Ranking 5 shapes of H₅⁴⁺

Shape I: Sites 1–5 are fixed at (0,0,0), (1,0,1), (1,1,2), (2,1,1) and (3,2,1), in units of 0.9/√2.
Shape II: Sites 1–5 are fixed at (0,1,0), (1,0,1), (2,1,0), (3,0,1) and (3,2,1), in units of 0.9/√3.
Shape III: Sites 1–5 are fixed at (0,1,1), (1,1,0), (2,1,1), (3,0,1) and (3,2,1), in units of 0.9/√2.
Shape IV: Sites 1–5 are fixed at (0,0,1), (1,0,0), (1,2,0), (2,1,0) and (3,1,1), in units of 0.9/√2.
Shape V: Sites 1–5 are fixed at (0,0,1), (0,1,0), (0,1,2), (1,1,1) and (2,2,1), in units of 0.9/√2.
Each site holds a proton. An electron in ℝ³ has H = −½Δ − Σ Zᵢ/rᵢ in atomic units, Zᵢ being the 5 charges and rᵢ its distances to them. How do I, II, III, IV and V rank by the ground energy E, and by E + U with the nuclear repulsion U?

Bounds are rounded outwards (lower ones down, upper ones up). Differences and the percentage come from the printed bounds.

First, each one's point group, its repulsion, and the upper bound from an atomic orbital exp(−Zᵢrᵢ) on the best site:
I (C₁): U = 5/0.9 + 3/√2.43 + 1/1.8 + 1/√5.67 is in [8.4555, 8.4556]. Site 4 feels the potential 3/0.9 + 1/1.56 ≈ 3.97, and gives E ≤ −3.35.
II (C₁): U = 4/0.9 + 3/√1.08 + 1/√2.16 + 2/√2.97 is in [9.1721, 9.1722]. Site 3 feels the potential 3/0.9 + 1/1.04 ≈ 4.29, and gives E ≤ −3.50.
III (Cs): U = 4/0.9 + 2/√1.62 + 2/√2.43 + 2/√4.05 is in [8.2926, 8.2927]. Site 3 feels the potential 3/0.9 + 1/1.27 ≈ 4.12, and gives E ≤ −3.43.
IV (C₁): U = 4/0.9 + 1/√1.62 + 4/√2.43 + 1/√4.05 is in [8.2930, 8.2931]. Site 4 is as in I.
V (Cs): U = 6/0.9 + 1/√1.62 + 2/√2.43 + 1/1.8 is in [9.2908, 9.2909]. Site 4 feels the potential 4/0.9 ≈ 4.44, and gives E ≤ −3.54.

By Lieb's monotonicity theorem, E can't fall if none of the 10 distances shrinks.
E(II) ≤ E(III): going from one to the other stretches R₁₃ from 1.04 to 1.27, R₁₄ from 1.72 to 2.01, R₁₅ from 1.72 to 2.01, R₂₄ from 1.04 to 1.56, R₂₅ from 1.47 to 1.56 and R₄₅ from 1.04 to 1.27.
E(V) ≤ E(I): sending V's sites 1–5 to I's 2, 1, 3, 4, 5 stretches R₂₃ from 1.27 to 1.56, R₂₄ from 0.9 to 1.56 and R₂₅ from 1.56 to 2.38.
E(V) ≤ E(IV): going from one to the other stretches R₁₃ from 0.9 to 1.56, R₁₄ from 0.9 to 1.56 and R₁₅ from 1.8 to 2.01.

Write E = −k²/2. Relative to −½Δ + k²/2, each k/rᵢ has the eigenvalue 1/n on the nth shell of Sturmians (hydrogen orbitals with exponent k) about its site. Raising these to 1/(N+1) past shell N can only strengthen the attraction, and dropping them only weaken it, so finite matrices enclose E (Birman–Schwinger). The table has these enclosures, and how many of the 10 pairs they order.
N | I | II | III | IV | V | by E | by E+U | time
2 | [−4.41, −3.45] | [−4.61, −3.82] | [−4.33, −3.40] | [−4.33, −3.43] | [−4.68, −3.87] | 0 | 0 | 50 ms
4 | [−4.242, −4.162] | [−4.509, −4.458] | [−4.183, −4.117] | [−4.193, −4.132] | [−4.564, −4.509] | 6 | 9 | 90 ms
6 | [−4.229, −4.210] | [−4.500, −4.485] | [−4.171, −4.154] | [−4.182, −4.165] | [−4.555, −4.540] | 9 | 9 | 0.3 s
9 | [−4.2249, −4.2188] | [−4.4959, −4.4908] | [−4.1672, −4.1615] | [−4.1776, −4.1720] | [−4.5510, −4.5458] | 10 | 10 | 3.6 s

With the best bounds above, the differences in E are II − V in [0.049, 0.061], I − II in [0.265, 0.278], IV − I in [0.041, 0.053] and III − IV in [0.004, 0.017]. So V < II < I < IV < III. The widest enclosure is 1.6% of the least difference between V and III, 0.3786. The single orbitals wrongly put III below I and III below IV. The differences in E + U are III − IV in [0.004, 0.016], I − III in [0.099, 0.112], II − I in [0.439, 0.451] and V − II in [0.058, 0.069]. So IV < III < I < II < V.